A trion with unlike holes: a moment bootstrap for the energy, and which identities to add

Particles 1, 2 and 3 move with masses 20, 400 and 1 and charges 1, 1 and −1, and their centre of mass is at rest. The distances of 1 and 2 from 3 are a and b, and from each other u. Throughout, ∇² stands for Σ∇ᵢ²/mᵢ and ∇f·∇g for Σ∇ᵢf·∇ᵢg/mᵢ, summed over the moving particles. E is the ground-state energy. In units with ħ = 1, in which the Coulomb energy of unit charges at unit distance is 1,
  H = −∇²/2 + V, with V = −1/a − 1/b + 1/u.
A large variational calculation gives E ≈ −0.55808 (computed), and the continuum starts at −200/401. The task is to prove a lower bound without a basis set.

The configurations are |a − b| ≤ u ≤ a + b. The cosines of the triangle's angles at 1, 2 and 3 are c₁ = (a² + u² − b²)/(2au), c₂ = (b² + u² − a²)/(2bu) and c = (a² + b² − u²)/(2ab). The lowest state is unique and has no nodes, so it is a function of a, b and u. With Δ = ∇²,
  |∇a|² = 21/20, |∇b|² = 401/400, |∇u|² = 21/400, ∇a·∇b = c, ∇a·∇u = c₁/20, ∇b·∇u = c₂/400, Δa = 21/(10a), Δb = 401/(200b), Δu = 21/(200u).

Let ψ be the lowest state, ⟨X⟩ the mean of X with weight |ψ|², and g = ∇ ln ψ. For any function f, ⟨f(H − E)⟩ = 0, which after integrating by parts reads
  ⟨f|g|²/2 + f(V − E) − Δf/4⟩ = 0.
For any vector field Y, integrating by parts gives
  ⟨Y·g + div Y/2⟩ = 0,
where div(h∇v) = ∇h·∇v + hΔv. Here Y and ∇f must stay bounded near the charges, have no jumps, and grow at most like a power, so that no boundary term is left. The bootstrap keeps a few of these identities, forgets that they come from a wave function, and allows any probability distribution of the configuration and of g that satisfies them. The bound is the lowest energy of any allowed distribution. An identity that this distribution already satisfies can't improve it alone. One that it violates may not either, if other distributions tie with it. To prove a bound, add the identities with multipliers, so that f and Y become sums, and κ multiplies the virial theorem, ⟨|g|²/2 − V′/2⟩ = 0, where V′ is the derivative of V with respect to a dilation, which multiplies each term by its degree in length. Completing the square in g gives
  ⟨f(V − E) − κV′/2 − Δf/4 + div Y/2 − |Y|²/(2(f + κ))⟩ ≤ 0, provided that f ≥ 0 and f + κ ≥ 0.
So if the function in these brackets is nowhere negative with E₀ in place of E, then (E − E₀)⟨f⟩ ≥ 0, and E ≥ E₀. “Proved” means that this was verified rigorously for all configurations by Bernstein subdivision. Proved bounds are rounded down, and the gaps and their percentages come from the bounds and E as printed. Limits are for ε → 0⁺, and a vanishing probability can still add to a mean that is large there. The distributions are rounded, so they meet even the kept identities only to within about 3% of their terms.

Each round scans a list of 28 simple identities for single additions, taking each f with its matching Y. It also looks for groups, by adding all the identities up to some degree and, if they gain, dropping the least useful in turn. It sets aside additions that gain too little, are numerically doubtful, or would bring more than 8 new identities or 20 in all. Of the rest it keeps the one with the largest estimate of ln(old gap/new gap)/(n + 1), even if another has a better bound. Here n is the number of identities added, and the gap is to the computed E. Any other additions shown are picked afterwards, and only if their bounds are worse and don't nearly tie. The tests on the distributions also come afterwards, and play no part in the choice.

Start with (1), (2) and (3):
  (1) f = 1: ⟨|g|²⟩/2 − ⟨1/a⟩ − ⟨1/b⟩ + ⟨1/u⟩ − E = 0.
  (2) Y = ∇a: ⟨∇a·g⟩ + 21⟨1/a⟩/20 = 0.
  (3) Y = ∇b: ⟨∇b·g⟩ + 401⟨1/b⟩/400 = 0.
With f = 1 and Y = 0.96∇a + ∇b, E ≥ −1.95 is proved, which leaves a gap of 1.4 to the computed E.
The allowed distribution with the lowest energy is about this one (computed), which no wave function has:
  probability 1 at a = 1/ε + 2, b = 2, u = 1/ε (particle 1 far away, in line on the same side of 3), with g = −0.96∇a − ∇b
  probability 1.9ε at a = ε, b = 2 + ε, u = 2 (particle 1 at 3, in line on the same side of 3), with g = −0.96∇a − ∇b
  probability 1.4ε at a = 2 + ε, b = ε, u = 2 (particle 2 at 3, in line on the same side of 3), with g = −0.96∇a − ∇b

Round 1. Some of the candidate identities, tested on this distribution with E = −1.95:
  (4) f = u: ⟨u|g|²⟩/2 − 21⟨1/u⟩/800 + 1 − ⟨u/a⟩ − ⟨u/b⟩ − E⟨u⟩ = 0.
    Here the left side tends to +∞.
  (5) Y = u∇b: ⟨u∇b·g⟩ + 401⟨u/b⟩/400 + ⟨c₂⟩/800 = 0.
    Here the left side tends to −∞.
  (6) Y = b∇a: ⟨b∇a·g⟩ + 21⟨b/a⟩/20 + ⟨c⟩/2 = 0.
    Here the left side is −4.02 + 3.99 + 0.50 ≈ 0.47.
  (7) f = a: ⟨a|g|²⟩/2 − 21⟨1/a⟩/40 − 1 − ⟨a/b⟩ + ⟨a/u⟩ − E⟨a⟩ = 0.
    Here the left side tends to +∞.
  (8) Y = b∇b: ⟨b∇b·g⟩ + 1203/800 = 0.
    Here the left side is −3.93 + 1.50 ≈ −2.43.
  (9) Y = ∇u: ⟨∇u·g⟩ + 21⟨1/u⟩/400 = 0.
    Here the left side is −0.0455 + 0 ≈ −0.0455.
  (10) Y = u∇a: ⟨u∇a·g⟩ + 21⟨u/a⟩/20 + ⟨c₁⟩/40 = 0.
    Here the left side tends to −∞.
  (11) f = b: ⟨b|g|²⟩/2 − 401⟨1/b⟩/800 − 1 − ⟨b/a⟩ + ⟨b/u⟩ − E⟨b⟩ = 0.
    Here the left side is 3.89 − 0.95 − 1.00 − 3.80 + 0 + 3.90 ≈ 2.04.
  (12) The virial theorem, from ⟨[H, G]⟩ = 0 for the generator G of dilations: ⟨|g|²⟩/2 − ⟨1/a⟩/2 − ⟨1/b⟩/2 + ⟨1/u⟩/2 = 0.
    Here the left side is 1.95 − 0.95 − 0.95 + 0 ≈ 0.05.
Adding identities to those kept so far would give (computed):
  (4), (5), (6), (7) and (8): E ≥ −0.69
  (9): no gain (meaning under about 1% of what is left to gain)
  (4), (5) and (10): no gain
  (6), (8) and (11): no gain
  (12): no gain
Keep (4), (5), (6), (7) and (8). Leaving one of them out would give, for example (computed):
  (4), (5), (6) and (7) alone: no gain
With f = 1 + 1.5a + 7.959u and Y = (2.2 + 7.58b)∇a + (6 − 7.8b + 9.44u)∇b, E ≥ −0.696 is proved, which leaves a gap of 0.14.
The allowed distribution with the lowest energy is about this one (computed), which no wave function has:
  probability 0.505 at a = 2.87, b = 0.86, u = 2.01 (in line on the same side of 3), with g = −0.409∇a − 0.857∇b
  probability 0.44 at a = 0.67, b = 1.34, u = 1.45 (85° apart as seen from 3), with g = −0.912∇a − 0.682∇b
  probability 0.055 at a = 0.26, b = 1.03, u = 1.29 (in line on opposite sides of 3), with g = −0.858∇a − 0.87∇b
  probability 0.6ε² at a = 1/ε + ε, b = ε, u = 1/ε (particle 2 at 3, particle 1 far away, in line on the same side of 3), with g = −0.998∇b
  probability 0.49ε² at a = 1/ε, b = 1/ε² + 1/ε, u = 1/ε² (both far away, in line on the same side of 3), with g = −0.952∇a − 0.21∇b
  probability 0.39ε² at a = 1/ε², b = 1/ε² + 1/ε, u = 1/ε (both far away, in line on the same side of 3), with g = −5.05∇a + 5.2∇b
  probability 0.23ε² at a = ε, b = 1/ε + ε, u = 1/ε (particle 1 at 3, particle 2 far away, in line on the same side of 3), with g = −0.952∇a − 0.21∇b

Round 2. Some of the candidate identities, tested on this distribution with E = −0.696:
  (12) as above.
    Here the left side is 0.725 − 0.522 − 0.484 + 0.299 ≈ 0.018.
  (13) Y = a∇a: ⟨a∇a·g⟩ + 63/40 = 0.
    Here the left side is −2.20 + 1.58 ≈ −0.62.
  (10) as above.
    Here the left side is −2.55 + 1.90 + 0.02 ≈ −0.63.
  (14) Y = a∇b: ⟨a∇b·g⟩ + 401⟨a/b⟩/400 + ⟨c⟩/2 = 0.
    Here the left side is −2.00 + 2.53 + 0.24 ≈ 0.77.
  (9) as above.
    Here the left side is −0.0202 + 0.0314 ≈ 0.0112.
Adding identities to those kept so far would give (computed):
  (12): no gain
  (13): E ≥ −0.688
  (10), (13) and (14): E ≥ −0.627
  (9): no gain
Keep (10), (13) and (14). Leaving one of them out would give, for example (computed):
  (10) and (14) alone: E ≥ −0.659
  (10) and (13) alone: E ≥ −0.666
With f = 1 + 1.4u and Y = (1 − 0.7a + 0.7b + 0.7u)∇a + (1.22 + 0.7a − 0.7b + 0.7u)∇b, E ≥ −0.629 is proved, which leaves a gap of 0.071.

Round 3. Some of the candidate identities:
  (15) Y = u∇u: ⟨u∇u·g⟩ + 63/800 = 0.
  (16) f = b²: ⟨b²|g|²⟩/2 − 1203/800 − ⟨b²/a⟩ + ⟨b²/u⟩ − ⟨b⟩ − E⟨b²⟩ = 0.
  (17) Y = b²∇a: ⟨b²∇a·g⟩ + 21⟨b²/a⟩/20 + ⟨bc⟩ = 0.
  (18) f = a²: ⟨a²|g|²⟩/2 − 63/40 − ⟨a²/b⟩ + ⟨a²/u⟩ − ⟨a⟩ − E⟨a²⟩ = 0.
  (19) Y = a²∇b: ⟨a²∇b·g⟩ + 401⟨a²/b⟩/400 + ⟨ac⟩ = 0.
  (20) Y = a∇u: ⟨a∇u·g⟩ + 21⟨a/u⟩/400 + ⟨c₁⟩/40 = 0.
Adding identities to those kept so far would give (computed):
  (9), (12), (15), (16), (17), (18) and (19): E ≥ −0.580
  (20): no gain
  (12): no gain
Keep (9), (12), (15), (16), (17), (18) and (19). Leaving one of them out would give, for example (computed):
  (9), (12), (16), (17), (18) and (19) alone: E ≥ −0.601
  (9), (15), (16), (17), (18) and (19) alone: E ≥ −0.584
With f = 1 + 0.09a + 1.09u + 0.28a² + 0.257b², Y = (1.74 + 0.03a + 0.8b + 0.13u + 0.27b²)∇a + (1.71 + 0.6a − 0.2b + 0.51u + 0.3a²)∇b + (6u − 13.4)∇u and κ = 1.3, E ≥ −0.581 is proved, which leaves a gap of 0.023.
One more round was tried, but did not end in a better proved bound.

With 18 identities, the gap is 1.6% of the first one, and 39% of the binding energy.